Delsarte–Yudin and Cohn–Woo three-point bounds for 31 particles on the sphere S³ with the Riesz repulsion 1/r⁶

N = 31 classical particles lie on the unit sphere in ℝ⁴, and r is the chord between two. The energy E sums 1/r⁶ over all 465 pairs, and E₀ is its minimum.

Bounds are rounded outwards (lower ones down, upper ones up). The percentages that pairs and triples leave or close come from the printed bounds, and shares of the slack are rounded so that they add up.

With t = x·y = 1 − r²/2, a pair has f(t) = 1/(2 − 2t)³. The zonal polynomials of S³ are P₁ = t, P₂ = (4t² − 1)/3, P₃ = 2t³ − t, P₄ = (16t⁴ − 12t² + 1)/5, P₅ = (16t⁵ − 16t³ + 3t)/3, P₆ = (64t⁶ − 80t⁴ + 24t² − 1)/7, P₇ = 16t⁷ − 24t⁵ + 10t³ − t, … By the addition theorem, each structure factor S_k = 1 + (2/31) Σ_pairs P_k(t) is a sum of squares. For h = Σ c_k P_k,
E = 480.5 c₀ − 15.5 h(1) + Σ_pairs (f − h) + 15.5 Σ_(k≥1) c_k S_k,
so E₀ ≥ 480.5 c₀ − 15.5 h(1) if h ≤ f and c₁, c₂, … ≥ 0.

Where should h touch f? The uniform moments are ⟨t^j⟩ = 0, 1/4, 0, 1/8, 0, 5/64, 0, … If S₁ to S_m vanished, a particle's 30 partners would have Σ t^j = 31⟨t^j⟩ − 1 = −1, 27/4, −1, 23/8, −1, 91/64, −1, … up to j = m. Rule m, the Gauss or Radau quadrature for these sums, puts w partners at each root t of a polynomial. As f's derivatives are nonnegative, its Hermite interpolant there is an h ≤ f. Each has c_k ≥ 0, and proves E₀ ≥ 15.5 Σ w f. The last column is the rule's own 1 + Σ w P_(m+1)(t), which no real configuration can make negative. All entries are calculated from the unrounded t and w.
m | polynomial | t (w) | f(t) | lower bound | S_(m+1)
1 | 30t + 1 | −1/30 (30) | 0.1133 | 52 | −9.0
2 | (t + 1)(116t − 23) | −1 (5.8), 0.198 (24.2) | 0.01563, 0.2426 | 92 | −9.2
3 | 104t² + 12t − 23 | −0.531 (14.23), 0.416 (15.77) | 0.03480, 0.6279 | 161.1 | −4.1
4 | (t + 1)(138t² − 22t − 23) | −1 (1.92), −0.336 (15.62), 0.496 (12.46) | 0.01563, 0.05239, 0.9744 | 201.3 | −3.3
5 | 34t³ + 12t² − 13t − 2 | −0.756 (6.04), −0.143 (13.82), 0.546 (10.15) | 0.02309, 0.08378, 1.332 | 229.5 | −0.26
6 | (t + 1)(176t³ + 54t² − 66t − 9) | −1 (0.24), −0.726 (6.22), −0.129 (13.52), 0.548 (10.02) | 0.01563, 0.02430, 0.08697, 1.353 | 230.8 | 4.0
At m = 7, 16t⁴ + 160t³ + 48t² − 60t − 9 has a root outside (−1, 1). Rule 6 has S₈ = 3.0, S₉ = −2.0, S₁₀ = 0.69, S₁₁ = 1.0, S₁₂ = 1.1. Imposing S_k ≥ 0 up to k = 22 gives 233.3.

For an explicit h of degree 6, round the nodes to −1, −0.75, −0.75, −0.15, −0.15, 0.55, 0.55 (doubled where h is tangent). Calculated unrounded and shown to 3 decimals, f's divided differences are
order 0: 0.016, 0.023, 0.023, 0.082, 0.082, 1.372, 1.372
order 1: 0.031, 0.04, 0.098, 0.214, 1.842, 9.145
order 2: 0.037, 0.097, 0.194, 2.325, 10.432
order 3: 0.071, 0.162, 1.64, 11.581
order 4: 0.107, 1.137, 7.648
order 5: 0.665, 5.008
order 6: 2.802
h = 0.016 + 0.031(t + 1) + 0.037(t + 1)(t + 0.75) + 0.071(t + 1)(t + 0.75)² + 0.107(t + 1)(t + 0.75)²(t + 0.15) + 0.665(t + 1)(t + 0.75)²(t + 0.15)² + 2.802(t + 1)(t + 0.75)²(t + 0.15)²(t − 0.55)
= 0.112 + 0.181t − 0.008t² + 1.336t³ + 5.597t⁴ + 6.97t⁵ + 2.802t⁶
= 1.028 + 3.027 P₁ + 4.324 P₂ + 4.153 P₃ + 2.844 P₄ + 1.307 P₅ + 0.306 P₆.
Here f − h = (t + 1)(t + 0.75)²(t + 0.15)²(t − 0.55)² f⁽⁷⁾(ξ)/5040 ≥ 0, h(1) = 16.99 and E₀ ≥ 230.

Could real particles follow rule 6? Call its shells A, B, C, D. The polynomials ℓ_a = Σ ℓ_ak P_k that are 1 on shell a and 0 on the others are −0.0692 − 0.3385 P₁ − 0.6231 P₂ − 1.3538 P₃, 0.3584 + 0.0488 P₁ + 2.0885 P₂ + 2.3981 P₃, 0.2933 − 0.7958 P₁ − 2.5081 P₂ − 1.419 P₃, 0.4175 + 1.0854 P₁ + 1.0427 P₂ + 0.3748 P₃. Sums of their products would be uniform averages, so a pair in shell c, at t, would carry 31 Σ ℓ_ak ℓ_bk P_k(t)/n_k − ℓ_a(1)δ_bc − ℓ_b(1)δ_ac triangles with the other sides a and b, where n_k = 1, 4, 9, 16 counts harmonics. The table uses the unrounded t and ℓ, and takes each triangle on one of its sides.
ab on c | Gram determinant | count
AA on A | −4 | 1.816
AB on A | −2.98 | −3.727
AC on A | −1.274 | 3.373
AD on A | −0.204 | −2.224
BB on A | −2.11 | 7.846
BC on A | −0.731 | −7.889
BD on A | −0.032 | 9.988
CC on A | −0.066 | 15.524
CD on A | −0.176 | 2.513
DD on A | −1.201 | −0.254
BB on B | −1.348 | −0.705
BC on B | −0.207 | 1.496
BD on B | 0.223 | 4.126
CC on B | 0.416 | 6.961
CD on B | 0.258 | 5.367
DD on B | −0.564 | 0.147
CC on C | 0.946 | 4.634
CD on C | 0.685 | 4.412
DD on C | 0.306 | 3.099
DD on D | 0.428 | 4.757
The count is negative for AB on A, AD on A, BC on A, DD on A and BB on B. The count is positive, although a negative determinant forbids the triangle, for AA on A, AC on A, BB on A, BD on A, CC on A, CD on A, BC on B and DD on B.

For three distinct particles x, y, z let u = x·y, v = x·z, p = y·z − uv and q = (1 − u²)(1 − v²). The zonal polynomials of the azimuths about x become Q₀ = 1, Q₁ = p, Q₂ = (3p² − q)/2, Q₃ = (5p³ − 3pq)/2, Q₄ = (35p⁴ − 30p²q + 3q²)/8, Q₅ = (63p⁵ − 70p³q + 15pq²)/8, … Averaged over triples, M_k[i, j] = 29⟨u^i v^j Q_k⟩ + ⟨u^(i+j) (1 − u²)^k⟩ is positive semidefinite, by the same addition theorem, and the Gram determinant requires q ≥ p². A semidefinite program adds this up to total degree D, and interval arithmetic verifies its bound.
D | moments | nearest shells t (w) with w > 0.06, uncertified | lower bound | seconds
12 | 101 | …, −0.49 (2.2), −0.29 (4.1), −0.05 (9.4), 0.54 (3.8), 0.56 (5.9) | 233.7 | 0.95
14 | 146 | …, −0.28 (6.4), −0.07 (5.6), 0.09 (2.7), 0.55 (7.1), 0.58 (2.3) | 235.44 | 2.4
16 | 203 | …, −0.15 (8.1), 0.06 (3.7), 0.28 (0.4), 0.56 (8.6), 0.6 (0.7) | 236.40 | 9.0

The best of 1000 numerical descents has, numerically, 8 kinds of site, with t from −0.914 to 0.647. Its verified energy gives 236.40 ≤ E₀ ≤ 244.97. Pairs alone leave 4.8% of the upper bound. Triples close 3.4% of that at D = 12, 18.3% at D = 14 and 26.6% at D = 16, leaving 3.5%.

At D = 14 the gain over pairs (uncertified) falls to 3% without M₁, 49% without M₂, 38% without M₃, 88% without M₄ and 56% without M₅. It stays above 95% without any one of q ≥ p² and M₀. These tests don't cover the other constraints. At D = 16, S₁ to S₁₀ are 0, 0.00022, 0.00013, 0.0060, 0.00084, 0.40, 3.6, 1.6, 0.23, 0.31 in the relaxed optimum (where 0 means under 10⁻⁴) and 2.0×10⁻⁵, 0.00025, 0.017, 0.0054, 0.033, 0.67, 3.2, 1.5, 0.48, 0.36 in the trial. On the trial, the certificate's slack comes from penalized triangles (47%), M₄ (14%), M₅ (10%), M₃ (9%), M₂ (7%) and smaller terms (13%). No pair's slack can exceed the gap, so interval bounds on it show that a ground state has every r ≥ 0.55.